Two coupled potential curves

(a) A particle on the line with two internal states has H = −d²/dx² + [[V₁, C], [C, V₂]] (ħ²/2m = 1), with V₁ = x² + x, V₂ = 9x² + 4 and C = 3x. Enclose its lowest energy E₀.
(b) As in (a), with V₁ = x² + 2x.

Bounds are rounded outwards (lower ones down, upper ones up). Gaps and percentages come from the rounded numbers as printed.

(a) Each channel obeys −d²/dx² ≥ W′ − W² with a W of its own. So with Uᵢ = Vᵢ + Wᵢ′ − Wᵢ², H ≥ E if U₁ > E and (U₁ − E)(U₂ − E) ≥ C² everywhere.

Take W₁ = W₂ = 3x/4 + 1/2, and E = −1/16. Then
  U₁ − E = 7x²/16 + x/4 + 9/16 = (7/16)(x + 2/7)² + 59/112
  U₂ − E = 135x²/16 − 3x/4 + 73/16
  (U₁ − E)(U₂ − E) − C² = 945x⁴/256 + 57x³/32 − 313x²/128 + 23x/32 + 657/256 = (x + 1)²[(945/256)(x − 239/315)² + 387/2240] + (3721/1344)(x + 19/61)²
so E₀ ≥ −1/16 > −0.07.

Upper bound. Put exp(−a(x − bᵢ)²/2) in channel i, with overlap exp(−a(b₁ − b₂)²/4). For a = 1, b₁ = −2/3 and b₂ = −1, the channels' energies are 1/2 + 1/2 − 2/9 = 7/9 and 1/2 + 9/2 + 13 = 18, and their coupling is −5e^(−1/36)/2. So E₀ ≤ 169/18 − √((155/18)² + 25e^(−1/18)/4) < 0.45.

So −0.07 ≤ E₀ ≤ 0.45, a gap of 50% of the height above the lower adiabatic curve's minimum (1.05). Numerically (uncertified) E₀ ≈ 0.343. On the same scale the lower bound misses it by 39%, and the upper by 10%.

(b) Take W₁ = W₂ = 9x/10 + 21/20, and E = −4/5. Then
  U₁ − E = 19x²/100 + 11x/100 + 239/400 = (19/100)(x + 11/38)² + 221/380
  U₂ − E = 819x²/100 − 189x/100 + 1839/400
  (U₁ − E)(U₂ − E) − C² = 15561x⁴/10000 + 2709x³/5000 − 68817x²/20000 − 12471x/20000 + 439521/160000 = (x + 7/6)²[(15561/10000)(x − 1471/1482)² + 83673/988000] + (1/32)(x − 31/10)² + 881/3600
so E₀ ≥ −4/5 = −0.8.

For a = 1, b₁ = −5/4 and b₂ = −5/4, the channels' energies are 1/2 + 1/2 − 15/16 = 1/16 and 1/2 + 9/2 + 289/16 = 369/16, and their coupling is −15/4. So E₀ ≤ 185/16 − √((23/2)² + 225/16) = 185/16 − √2341/4 < −0.533.

So −0.800 ≤ E₀ ≤ −0.533, a gap of 24% of the height above the lower adiabatic curve's minimum (1.09). Numerically (uncertified) E₀ ≈ −0.5694. On the same scale the lower bound misses it by 21%, and the upper by 3.3%.